A one-dimensional complex ABC with contact forces

The real line holds one particle A of mass 1 and charge −1, one particle B of mass 5 and charge −1 and one particle C of mass 1 and charge 2. H = Σpᵢ²/2mᵢ + Σgᵢⱼδ(xᵢ − xⱼ) over three pairs (ħ = 1), with the charges' products g(AB) = 1, g(AC) = −2 and g(BC) = −2. Is ABC stable, and where is the bottom E of its spectrum?

Decimal bounds, including those on the margin of stability, are rounded outwards (lower ones down, upper ones up). Percentages come from the printed bounds.

A pair of reduced mass μ has the cusp exp(−κ|x|), with κ = −μg: κ(AB) = −1 × 5/6 = −5/6, κ(AC) = 2 × 1/2 = 1 and κ(BC) = 2 × 5/6 = 5/3. So AC is bound at −½ × 1 × 2 = −1 and BC is bound at −½ × 5/3 × 2 = −5/3.

Hall–Post: the internal kinetic energy is the sum of the pairs' relative ones with weights (mᵢ + mⱼ)/7, and each weight divides that pair's energy. Dropping the AB repulsion leaves E ≥ −1/(2/7) − (5/3)/(6/7) = −49/9 ≥ −5.4445.

Barta: E is at least the least Hψ/ψ of any positive ψ. The product ψ of the three cusps cancels every δ, and decays in each gap at the rate a = Σκ of the pairs spanning it. With vᵢ = −∂ᵢ ln ψ/mᵢ, the three orderings up to reflection have
ordering | a | v | Hψ/ψ = −Σ½mv² | probability
ABC | 1/6, 8/3 | −1/6, −1/2, 8/3 | −1/72 − 5/8 − 32/9 = −151/36 | 5/22
ACB | 1/6, 5/6 | −1/6, −2/3, 1/6 | −1/72 − 2/9 − 5/72 = −11/36 | 8/11
BAC | 5/6, 8/3 | −1/6, −11/6, 8/3 | −5/72 − 121/72 − 32/9 = −191/36 | 1/22
The least value, in BAC, proves E ≥ −191/36 ≥ −5.3056. The probabilities go as 1/Πa, and averaging gives E ≤ −17/12 ≤ −1.4166.

The v need not be a gradient. Squaring ∂ᵢ + mᵢvᵢ proves E ≥ −max Σ½mv² whenever the separation speeds of two neighbours, before and after their exchange, add up to at least −2g: −2 for AB, 4 for AC and 4 for BC. The optimum rounds to this, with v reversed and negated in mirror images.
ordering | v | Σ½mv²
ABC | −0.02, −0.42, 2.09 | 2.62525
ACB | −1.72, −0.96, 0.53 | 2.64225
BAC | −0.01, −1.61, 1.63 | 2.62475
In ABC, for instance, AB has −0.4 − 1.6 = −2 with BAC and BC has 2.51 + 1.49 = 4 with ACB. Hence E ≥ −2.64225.

For an upper bound, let the rate in a gap depend freely on the two groups that it separates: a = 0.8 for A–BC, 1.6 for B–AC and 2.3 for C–AB.
ordering | probability | v | Σ½mv² | contacts Σga
ABC | 0.3404 | −0.8, −0.3, 2.3 | 3.190 | 0.8 − 4.6 = −3.8
ACB | 0.4894 | −0.8, −0.8, 0.32 | 0.8960 | −1.6 − 3.2 = −4.8
BAC | 0.1702 | −0.32, −0.7, 2.3 | 3.146 | 1.6 − 4.6 = −3
The unrounded entries give E ≤ −2.0932, and sums of 3, 8 and 24 such functions give −2.1643, −2.2116 and −2.2209 (0.62 s).

Against E ≤ −2.2209, relative gaps are 145% for Hall–Post, 139% for Barta and 18% for the unrounded v, whose bound is −2.6302 (5 ms). Dropping the AB repulsion lowers that to −3.006. Uncertified, the optimum's multipliers (and the trial state) give probability 0.301 (0.437) to ACB, 0.383 (0.374) to ABC and 0.316 (0.189) to BAC, while ⟨δ⟩ is 0.02 (0.47) for AB, 1.03 (0.85) for AC and 1.61 (1.60) for BC.

Thresholds are −5/3 for A + BC, −1 for B + AC and 0 for C + AB. So ABC is stable, by at least 0.5542 and at most 0.9636, against A + BC.